The Neumann gap of a dodecomino

· · · A ·
B · · C D
E F G H ·
I · J · ·
· · K L ·

With ∂ψ/∂n = 0 on the boundary of these 12 unit squares, the continuum −∇² has λ₁ = 0. Bound λ₂. Refine the bounds with high-order elements.

Bounds are rounded outwards (lower ones down, upper ones up). Widths come from the printed bounds.

Let m be the mean of ψ on a square. Over adjacent pairs, Σ(m − m′)² ≤ ∫|∇ψ|², and the variance within the squares is at most ∫|∇ψ|²/π². Adding the variances between and within them gives 1/λ₂ ≤ 1/a + 1/π², where a is the gap of the squares' graph Laplacian.

The graph is a tree. Join every pair of squares by its path. By Cauchy–Schwarz, 12/a is at most the largest total length of the paths through one link.

link | smaller side | sizes | each side's summed distances to it | total length
FG | BEFI | 4, 8 | 5, 15 | 4×8 + 8×5 + 4×15 = 132
GH | ACDH | 4, 8 | 5, 15 | 4×8 + 8×5 + 4×15 = 132
CH | ACD | 3, 9 | 2, 23 | 3×9 + 9×2 + 3×23 = 114
EF | BEI | 3, 9 | 2, 23 | 3×9 + 9×2 + 3×23 = 114
GJ | JKL | 3, 9 | 3, 18 | 3×9 + 9×3 + 3×18 = 108
JK | KL | 2, 10 | 1, 27 | 2×10 + 10×1 + 2×27 = 84
KL | L | 1, 11 | 0, 37 | 11 + 37 = 48
AC | A | 1, 11 | 0, 33 | 11 + 33 = 44
BE | B | 1, 11 | 0, 33 | 11 + 33 = 44
CD | D | 1, 11 | 0, 33 | 11 + 33 = 44
EI | I | 1, 11 | 0, 33 | 11 + 33 = 44

So a ≥ 1/11 and λ₂ ≥ 0.0900. The Laplacian has the diagonal (1, 1, 3, 1, 3, 2, 3, 2, 1, 2, 2, 1). With 0.139 taken off it, the pivots are 0.861, 0.861, 1.70, 0.273, 1.70, 1.27, 2.08, −0.479, 0.0011, 1.86, 1.32, 0.106. Only H's is negative, so a > 0.139 and λ₂ ≥ 0.137. From above, try a bilinear ψ with these corner values:

  ·   ·   · −19 −19   ·
 19  20   · −17 −17 −17
 19  16   5  −9 −14 −17
 19  16   2  −4 −10   ·
 19  20  −2  −2  −2   ·
  ·   ·  −2  −2  −2   ·

Summed from A to L, ∫|∇ψ|² = (24 + 46 + 244 + 36 + 54 + 960 + 670 + 304 + 46 + 96 + 0 + 0)/6 = 1240/3, ∫ψ² = (11676 + 12340 + 7426 + 9522 + 11052 + 3900 + 400 + 3232 + 12340 + 120 + 144 + 144)/36 = 18074/9 and ∫ψ = −1/2. Without its mean, ψ gives λ₂ ≤ 0.206. On triangles of diameter h, Crouzeix–Raviart elements with Liu's correction, and conforming linear ones, give these lower and upper bounds:

h | edges | lower | upper | width/upper | time
1 | 85 | 0.155 | 0.211 | 27% | 9 ms
1/2 | 314 | 0.169 | 0.192 | 12% | 20 ms
1/4 | 1204 | 0.1756 | 0.1843 | 4.7% | 30 ms
1/8 | 4712 | 0.1781 | 0.1816 | 1.9% | 0.2 s (also bounding λ₃ to λ₆)

The finest mesh also proves λ₃ ≥ ρ = 0.244. For a normalized trial state u of energy Λ < ρ and a field σ with div σ = −Λu and σ·n = 0 on the walls, let η² = ∫|σ − ∇u|². Lehmann–Goerisch gives 1/λ₂ ≤ 1/Λ + ρη²/(Λ²(ρ − Λ)).

degree | triangles | η² | lower | upper Λ | width/upper | time
2 | 48 | 0.00693 | 0.159 | 0.1847 | 14% | 10 ms
3 | 240, graded | 8.6×10⁻⁵ | 0.17956 | 0.179892 | 0.18% | 30 ms
4 | 432, graded | 2.33×10⁻⁶ | 0.1798219 | 0.17983081 | 0.0050% | 0.1 s